Stretching zero-point energy of dichloro(fluoromethyl)silane

Consider the 7 bonds of dichloro(fluoromethyl)silane (SMILES FC[SiH](Cl)Cl), with the dihedral H–Si–C–F near 55°, leaving out all other motion: 1 is Si–Cl (2.067 Å, a = 1.51 Å⁻¹); 2 is C–Si (1.894 Å, a = 1.52 Å⁻¹); 3 is C–F (1.387 Å, a = 1.98 Å⁻¹); 4 is Si–Cl (2.074 Å, a = 1.51 Å⁻¹); 5 is Si–H (1.479 Å, a = 1.48 Å⁻¹); 6 is C–H (1.106 Å, a = 1.95 Å⁻¹); 7 is C–H (1.105 Å, a = 1.95 Å⁻¹). With Δrᵢ a bond's extension and aᵢ its Morse parameter, let xᵢ = aᵢΔrᵢ ∈ ℝ, pᵢ = −i∂/∂xᵢ and yᵢ = 1 − exp(−xᵢ). Wilson's kinetic matrix and B3LYP/def2-SVP force constants, rounded and without couplings under 0.4%, give symmetric matrices g and f. In cm⁻¹, H = p·gp + y·fy, with

p·gp = 2.47(p₁² + p₄²) + 4.64p₂² + 8.99p₃² + 38p₅² + 68.9(p₆² + p₇²) − 0.93p₁p₂ − 0.95p₁p₄ − 0.85p₁p₅ − 2.8(p₂p₃ + p₂p₆) − 0.8p₂p₄ − p₂p₅ − 3p₂p₇ − 3.6(p₃p₆ + p₃p₇) − 0.89p₄p₅ − 3.2p₆p₇,
y·fy = 32600y₁² + 30300y₂² + 36600y₃² + 32000y₄² + 34400y₅² + 34000y₆² + 34300y₇² + 980y₁y₂ + 1000y₁y₃ + 3000y₁y₄ + 670y₁y₅ + 4500y₂y₃ + 940y₂y₄ + 600y₂y₆ + 580y₂y₇ + 1100y₃y₄ + 640y₃y₅ + 2800y₃y₆ + 2700y₃y₇ + 610y₄y₅ + 290y₄y₇ + 430y₆y₇.

Bound its lowest eigenvalue E. All claims are about this model, not about experiment.

Bounds, including any figure marked "at least", are rounded outwards (lower ones down, upper ones up); within lower bounds, ε and d·η/2 are rounded up, and the bonds' energies down. The percentages below come from the printed numbers.

Uncoupled, each bond would be a Morse oscillator with energy √(gᵢᵢfᵢᵢ) − gᵢᵢ/4, in all 283.146 + 373.796 + 571.367 + 280.523 + 1133.828 + 1513.330 + 1520.068 = 5676.058. Since |2gᵢⱼpᵢpⱼ| ≤ ε(gᵢᵢpᵢ² + gⱼⱼpⱼ²) for ε = |gᵢⱼ|/√(gᵢᵢgⱼⱼ), and likewise for f, paying for the cross terms leaves the shares (0.625, 0.325, 0.637, 0.642, 0.872, 0.824, 0.819) of the gᵢᵢ and (0.911, 0.881, 0.811, 0.905, 0.969, 0.943, 0.94) of the fᵢᵢ. So E ≥ 213.73 + 200.25 + 410.85 + 213.9 + 1042.68 + 1334.98 + 1334.73 = 4751.12, and with one quantum in bond 2 the next level is at least 5149.38.

Completing a square with any vector field F(x) gives p·gp ≥ div F − F·g⁻¹F. Take F = N(y − η) for a matrix N with diagonal d, so that div F = Σdᵢ(1 − yᵢ), and put η = f⁻¹d/2. What remains is a quadratic form, and

E ≥ tr N − d·η/2 whenever f − Nᵀg⁻¹N ⪰ 0.

For N = diag(220.6, 221.5, 488, 223, 1103.2, 1451.9, 1456.1) that matrix has the pivots 11400, 18000, 7940, 9170, 1450, 1970, 2.43, and E ≥ 5164.3 − 41.35. The choice N = √(gf) makes the matrix vanish. Its trace is half the sum of the harmonic frequencies 498.3, 602.2, 730.9, 1145.1, 2286.7, 3037.0, 3094.3, which before their rounding is at least 5697.234. It has d = (280.09, 364.91, 565.89, 277.71, 1143.13, 1529.39, 1536.12) and η = (0.00379, 0.00506, 0.00551, 0.00374, 0.0165, 0.0221, 0.0220), whose unrounded values give d·η/2 ≤ 46.727.

From above, take the product of exp(−bᵢ(1 − mᵢ)xᵢ + bᵢyᵢ), with b = (114.9, 80.81, 63.81, 113.8, 30.09, 22.21, 22.31) and means ⟨y⟩ = m = (0.00384, 0.00522, 0.00561, 0.00378, 0.0165, 0.0221, 0.022). Its energy is 2815.26 (kinetic) + 2815.56 (variances) + 46.94 (m·fm). Ritz's method multiplies it by polynomials in y. Each distance below is to the best opposite bound, 5650.507 or 5650.583, relative to the anharmonic correction 46.727.

method | bound | distance | time
N diagonal | ≥ 5122.95 | 1130% | 40 ms
N on bonds that meet (31 entries) | ≥ 5645.3 | 11% | 50 ms
N full (49 entries) | ≥ 5650.507 | 0.16% | 20 ms
degree 0 (1 function) | ≤ 5677.8 | 58% | 50 ms
degree 2 (36 functions) | ≤ 5651.6 | 2.3% | 60 ms
degree 4 (330 functions) | ≤ 5650.62 | 0.24% | 70 ms
degree 6 (1716 functions) | ≤ 5650.584 | 0.16% | 100 ms
degree 8 (6435 functions) | ≤ 5650.583 | 0.16% | 400 ms

Temple's inequality cannot start, since 5149.38 is 501 below the trial energy. So 5650.507 ≤ E ≤ 5650.583 for dichloro(fluoromethyl)silane, and the uncoupled value is too high by at least 25.

Forcing some entries of N to zero, and maximizing its trace again, shows what the 5 kinds of pair with the largest |NᵢⱼNⱼᵢ| are worth; the loss is the fall in the lower bound. Couplings are relative to the geometric mean of the diagonal, and the correlation of the y's is the Ritz state's.

pairs | bonds | in g | in f | correlation | loss
(2,3) | C–Si, C–F | −0.217 | 0.068 | −0.143 | 74
(1,4) | Si–Cl, Si–Cl | −0.192 | 0.046 | −0.124 | 44
(1,2) | Si–Cl, C–Si | −0.137 | 0.016 | −0.079 | 40
(2,7) | C–Si, C–H | −0.084 | 0.009 | −0.036 | 54
(2,6) | C–Si, C–H | −0.078 | 0.009 | −0.034 | 49

For other masses, recalculate the full N, and the Ritz value at degree 8 with b and m adapted to the new g. A deuteron on bond 5 makes g₅₅ = 19.69 and 5333.987 ≤ E ≤ 5334.064. A deuteron on bond 6 makes g₆₆ = 37.12 and 5248.820 ≤ E ≤ 5248.902. A deuteron on bond 7 makes g₇₇ = 37.12 and 5246.901 ≤ E ≤ 5246.984. In this model deuterium therefore prefers bond 7 (C–H), by at least 1.8 cm⁻¹.

Gaps and ratios use the printed bounds unless stated. Intermediate decimals and uncertified values are each rounded from full precision. The final lower bound is that of the full N, kept to eight decimals.